The second [3,1]D° level of four electrons on a many-valley donor of charge 4, by projecting the repulsion

In an isotropic effective-mass model, four electrons with spin and valley labels are bound to a fixed charge Z = 4. In the continuum and in effective hartree, H = Σᵢ(pᵢ²/2 − 4/rᵢ) + Σᵢ<ⱼ 1/rᵢⱼ. The sector [3,1]D° has an orbital function of Young symmetry [3,1] (three electrons can share an orbital, but not four), L = 2 and odd parity, with multiplets at E₁ ≤ E₂ ≤ …. Enclose E₂.

Bounds and ranges are rounded outwards (lower ends down, upper ends up), with the blocks' levels rounded down. The shares kept and each step's gap come from the printed numbers.

Without repulsion the orbitals lie at −8/n², and [3,1]D° begins with 1s²2p3d (two levels) at −18.889; 1s²2p4d (two levels) at −18.5. So E₂ ≥ −18.889. As Z → ∞ the second level becomes 1s²2p3d. The hydrogenic Slater integrals of 1s²2p3d, in units of Z, are F⁰ = 5/8 for 1s²; F⁰ = 59/243, G¹ = 112/2187 for 1s2p; F⁰ = 1819/16384, G² = 81/65536 for 1s3d; F⁰ = 207677/1953125, F² = 14502/390625, G¹ = 0.03737, G³ = 0.02180 for 2p3d.

For a projector P on pair functions, Cauchy–Schwarz gives 1/r₁₂ ≥ P(P r₁₂ P)⁻¹P (Bazley). With a single function this replaces ⟨1/r₁₂⟩ by 1/⟨r₁₂⟩. At Z = 4 the six pairs of 1s²2p3d [3,1]D° are:
pair | number | ⟨1/r₁₂⟩ | ⟨r₁₂⟩ | share kept
1s² [2]S | 1 | F⁰ = 2.500 | 0.5469 | 73%
1s2p [1,1]P° | 0.0150 | F⁰ − G¹/3 = 0.9029 | 1.345 | 82%
1s2p [2]P° | 1.9850 | F⁰ + G¹/3 = 1.039 | 1.277 | 75%
1s3d [1,1]D | 1.2279 | F⁰ − G²/5 = 0.4431 | 2.653 | 85%
1s3d [2]D | 0.7721 | F⁰ + G²/5 = 0.4451 | 2.653 | 85%
2p3d [1,1]D° | 0.7571 | F⁰ − F²/5 + G¹/5 − 3G³/35 = 0.4180 | 2.828 | 85%
2p3d [2]D° | 0.2429 | F⁰ − F²/5 − G¹/5 + 3G³/35 = 0.3732 | 3.038 | 88%
Summed over pairs, that keeps 4.50 of a repulsion of 5.87.

Let P cover all pairs from 1s, 2p, 3d, so that an electron outside this set feels no repulsion. Lower all omitted orbitals of each l to the first of them, written for instance ≥3p (Fox). This comparison Hamiltonian splits into blocks. The inner block, with all four in the set, has 17 states, starting at −14.454 and −14.383. The others have infinitely degenerate levels. Here are the lowest few, one for each symmetry of the core, which is named by its largest component:
1s² [2]S + ≥3p, ≥4d: −14.165 − 8/9 − 8/16 ≥ −15.554
1s²3d [2,1]D + ≥3p: −14.300 − 8/9 ≥ −15.189
1s²3d [3]D + ≥3p: −14.299 − 8/9 ≥ −15.188
1s²2p [2,1]P° + ≥4d: −14.656 − 8/16 ≥ −15.156
The first undercuts −14.383, so E₂ ≥ −15.554.

Next we add hydrogenic shells or compact orbitals r^(l+j) exp(−8r), j = 0, 1, …, whose one-electron levels are also replaced by lower bounds. Compact (1,1) means one s and one p in all. At each step E₂ lies above the lesser of the two block columns, and below full CI in the same orbitals, all verified in interval arithmetic. Gaps are relative to 4.682, the best CI energy's rise above −18.889, and times leave out the integrals and the other moves.
step | added | states | inner block's second level | lowest other block | CI | gap | seconds | other moves tried, and their gaps
1 | 1s, 2p, 3d | 17 | −14.383 | [2]S + ≥3p, ≥4d at −15.554 | −13.021 | 54% | 0.1 | –
2 | 3p–4p, 4d–5d, 4f | 1817 | −14.742 | [2,1]P° + ≥6d at −14.939 | −14.040 | 19% | 0.8 | compact (1,1): 45%
3 | compact (1,1) | 3212 | −14.434 | [2,1]P° + ≥6d at −14.631 | −14.104 | 11% | 0.9 | 6d–7d: 17%
4 | compact (2,2,1) | 8280 | −14.309 | [2,1]P° + ≥6d at −14.506 | −14.168 | 7.2% | 1.7 | 6d–7d: 9.0%
5 | 6d–7d | 17739 | −14.315 | [2,1]P° + ≥8d at −14.408 | −14.175 | 5.0% | 3.7 | –
6 | compact (3,3,2,1) | 44852 | −14.271 | [2,1]P° + ≥8d at −14.364 | −14.198 | 3.5% | 10 | 8d–9d, 5f: 4.0%
7 | compact (5,4,3,2) | 100976 | −14.252 | [2,1]P° + ≥8d at −14.345 | −14.207 | 2.9% | 22 | –
Step 2 moves the limiting block's ≥3p to ≥5p and ≥4d to ≥6d, worth 8(1/9 − 1/25 + 1/16 − 1/36) = 0.847, and the bound, now set by [2,1]P° + ≥6d, gains 0.615. Step 5 moves the limiting block's ≥6d to ≥8d, worth 8(1/36 − 1/64) = 0.0972, and the bound, now set by [2,1]P° + ≥8d, gains 0.098. The block [2,1]P° + ≥8d still limits the last step. Further shells weren't added, within the limits set on the ladder. Thus −14.345 ≤ E₂ ≤ −14.207, from step 7.

These diagnostics are uncertified, and use unrounded values. The last CI state's repulsion of 3.49 comes mainly from the pair symmetries below. The fourth column is the share that the projection misses in each step's own CI state. The last is how far the second inner level, whichever state that then is, falls if this symmetry's repulsion is dropped.
symmetry | pairs | repulsion | missed at steps 1–7 | fall
[2]S | 1.00 | 2.19 | 27%, 26%, 6.3%, 2.8%, 2.8%, 1.9%, 1.5% | 2.31
[1,1]P° | 1.19 | 0.603 | 17%, 3.0%, 2.1%, 1.3%, 1.2%, 0.71%, 0.36% | 0.992
[2]P° | 0.81 | 0.407 | 24%, 2.8%, 2.1%, 1.4%, 1.4%, 0.88%, 0.62% | 1.47
[2]D | 1.58 | 0.131 | 15%, 0.45%, 0.41%, 0.39%, 0.17%, 0.20%, 0.21% | 0.377
[1,1]D | 0.42 | 0.0679 | 15%, 0.34%, 0.29%, 0.26%, 0.060%, 0.067%, 0.083% | 0.176
[2]D° | 0.61 | 0.0652 | 12%, 0.64%, 0.63%, 0.60%, 0.52%, 0.53%, 0.55% | 0.0846
In all 0.039 is missed, 86% of it in [2]S pairs, against a last gap of 0.138 that includes a drop of 0.093 to the block [2,1]P° + ≥8d. Traces aside, the CI state (in brackets, the inner block's) has 1.998 (1.998) s, 1.001 (1.001) p and 1.000 (1.000) d electrons, and in unscreened orbitals it includes 26% (25%) 1s²2p6d, 16% (14%) 1s²3p6d, 12% (15%) 1s²2p7d and 10% (10%) 1s²2p4d.

A core with L = 0 and even parity can't couple with a free electron to D°. Separate bounds on the levels of three electrons put the start of the [3,1]D° continuum in [−14.19, −14.17]. So E₂ is bound by 0.01 to 0.18. Step 7's other eigenvalues put E₁ in [−14.345, −14.237]. With the inner block's next level in place of its second, the best step gives only E₃ ≥ −14.345, which proves no gap above E₂.

Beyond first order, Δ = E₂ + (85/72)Z² − 1.46795Z lies in [−1.328, −1.189]. Projection and CI at other charges give:
Z = 6 (1s, 2p–3p, 3d–6d + 14 compact): E₂ in [−35.000, −34.871], Δ in [−1.308, −1.178]
Z = 10 (1s, 2p–3p, 3d–5d + 14 compact): E₂ in [−104.839, −104.520], Δ in [−1.463, −1.143]